The number of promoted electrons in triplet LiN from energy bounds alone

LiN has a bond of 1.86 Å, with z pointing from Li to N. Ĥ is the Coulomb Hamiltonian of 6 electrons (4 more are frozen) in 9 orbitals: 3σ² 4σ² 1π² of Hartree–Fock (ROHF) in cc-pVTZ, and the 5 virtual combinations with the largest summed exchange integrals with them. Its rounded integrals define a finite-basis problem, not the continuum one. Energies are in mEh, with totals counted from E(ROHF) = −61.829 Eh. The spin-averaged Fock levels are 3σ −826 (88% on N), 4σ −305 (96% on N), 1π −61 (95% on N), 5σ 3033, 2π 3136 and 1δ 3291. Percentages are uncertified weights of orbitals on atoms and, below, of vectors in excitations i → a of the ROHF determinant (only the largest are listed).

ψ is the lowest of 852 ³A₂ states (in C₂v), and A is the number of promoted electrons, the total occupation of the orbitals that ROHF leaves empty. Operators are projected on these states. Enclose ⟨A⟩ in ψ from the concavity of the lowest energy of Ĥ + λA, using a sharp floor under the second level and these trial states, found anew at each λ in fixed orbitals: configuration interaction truncated by excitation rank. Bounds are rounded outwards. Widths are taken from the printed bounds; other table entries, intermediate steps and diagnostics use unrounded values.

As exceptions, the worked example's bounds on ⟨A⟩, its δ, each λ* and ratios quoted in the text come from the printed numbers. The Ritz bound U is rounded up, and Temple's L down.

The ROHF value is 0. A's spectrum lies between A₋ = 0 and A₊ = 6. With ψ as a trial state, the lowest ³A₂ level of Ĥ + λA obeys E₀(λ) ≤ E₀(0) + λ⟨A⟩. So ⟨A⟩ is enclosed by a Ritz bound U ≥ E₀(0) and Temple's L = E − σ²/(β − E) ≤ E₀(±λ), where E and σ are a trial state's mean energy and spread. β is the second level (at λ = 0, 90% 4σ → 5σ) rounded down, and is proved by an untimed Cholesky factorization after lifting the lowest state. λ is in mEh.

CISDT (398 functions) has U = −43.081. At λ = 200, L = −40.7260 − 23.868²/(2867 + 40.7260) ≈ −40.922, so ⟨A⟩ ≥ (−40.922 + 43.081)/200 ≈ 0.0107. At λ = −200, L = −45.7278 − 26.844²/(2463 + 45.7278) ≈ −46.016, so ⟨A⟩ ≤ (−43.081 + 46.016)/200 ≈ 0.0147.
λ | E | σ | β | L | ⟨A⟩
−1000 | −60.663 | 35.8 | 1651 | −61.412 | ≤ 0.0184
−500 | −50.373 | 29.6 | 2159 | −50.770 | ≤ 0.0154
−200 | −45.728 | 26.8 | 2463 | −46.016 | ≤ 0.0147
−100 | −44.365 | 26.0 | 2564 | −44.625 | ≤ 0.0155
−50 | −43.714 | 25.6 | 2614 | −43.962 | ≤ 0.0177
0 | −43.082 | 25.3 | 2665 | −43.318 | –
50 | −42.467 | 24.9 | 2715 | −42.693 | ≥ 0.0077
100 | −41.871 | 24.5 | 2766 | −42.086 | ≥ 0.0099
200 | −40.726 | 23.9 | 2867 | −40.922 | ≥ 0.0107
500 | −37.641 | 22.0 | 3169 | −37.792 | ≥ 0.0105
1000 | −33.423 | 19.5 | 3672 | −33.526 | ≥ 0.0095

Summed over excited states, the uncertified curvature −E₀″(0) is χ = 2×0.0670²/3662 (56% 3σ → 1δ) + 2×0.0339²/6050 (33% 4σ² → 2π²) + 2×0.0481²/6077 (49% 4σ 1π → 2π 1δ) + 2×0.0736²/6317 (46% 4σ 1π → 2π 1δ) + … ≈ 7.30×10⁻⁶. If the uncertainty δ = U − L(0) = 0.237 and χ stayed constant, ±λ would give a width of 2δ/λ + χλ, which is least, 0.0037, at λ* = √(0.474/(7.30×10⁻⁶)) ≈ 250. Of the actual 0.0040, rounding aside, about 47% comes from the errors of L, 38% from curvature and the rest from the error of U. Upper bounds E cannot replace L: doing so at λ = ±10 would claim [0.012426, 0.012498], and miss the true 0.012514.

For each trial space, trying round λ in a range set by λ*, the excitation gap and A's spread, and with the width in units of 0.0125, the distance from ROHF's 0 to the uncertified true 0.0125:
trial | dimension | ms each | δ | λ* | best λ tried | lower | upper | width
ROHF | 1 | <0.1 | 82 | 4700 | 10000, −1000 | A₋ | 0.14 | 11
CIS | 15 | 0.2 | 68 | 4300 | 10000, −1000 | A₋ | 0.12 | 9.6
CISD | 108 | 0.5 | 1.0 | 520 | ±500 | 0.0094 | 0.0178 | 0.67
CISDT | 398 | 5 | 0.24 | 250 | ±200 | 0.0107 | 0.0147 | 0.32
CISDTQ | 720 | 22 | 0.0011 | 17 | ±20 | 0.01238 | 0.01265 | 0.022
CISDTQ5 | 840 | 39 | 5.2×10⁻⁵ | 3.8 | ±5 | 0.012485 | 0.012543 | 0.0046

From CISDT to CISDTQ5, δ shrinks 4600-fold and the width 69-fold. The largest changes of occupation from ROHF are 3σ −0.007, 4σ −0.005, 5σ +0.003, 2π +0.005 and 1δ +0.005 (uncertified).

Varying Li–N, with new orbitals, CISDTQ5 gives:
Li–N | ROHF value | β − U | δ | λ | lower | upper
1.60 Å | 0 | 2808 | 5.4×10⁻⁵ | ±5 | 0.012674 | 0.012734
1.86 Å | 0 | 2708 | 5.2×10⁻⁵ | ±5 | 0.012485 | 0.012543
2.20 Å | 0 | 2528 | 5.2×10⁻⁵ | ±5 | 0.012240 | 0.012298
2.50 Å | 0 | 2421 | 5.1×10⁻⁵ | ±5 | 0.012068 | 0.012125
3.00 Å | 0 | 2309 | 5.1×10⁻⁵ | ±5 | 0.011867 | 0.011924

So ⟨A⟩ falls at each step from 1.60 Å to 3.00 Å.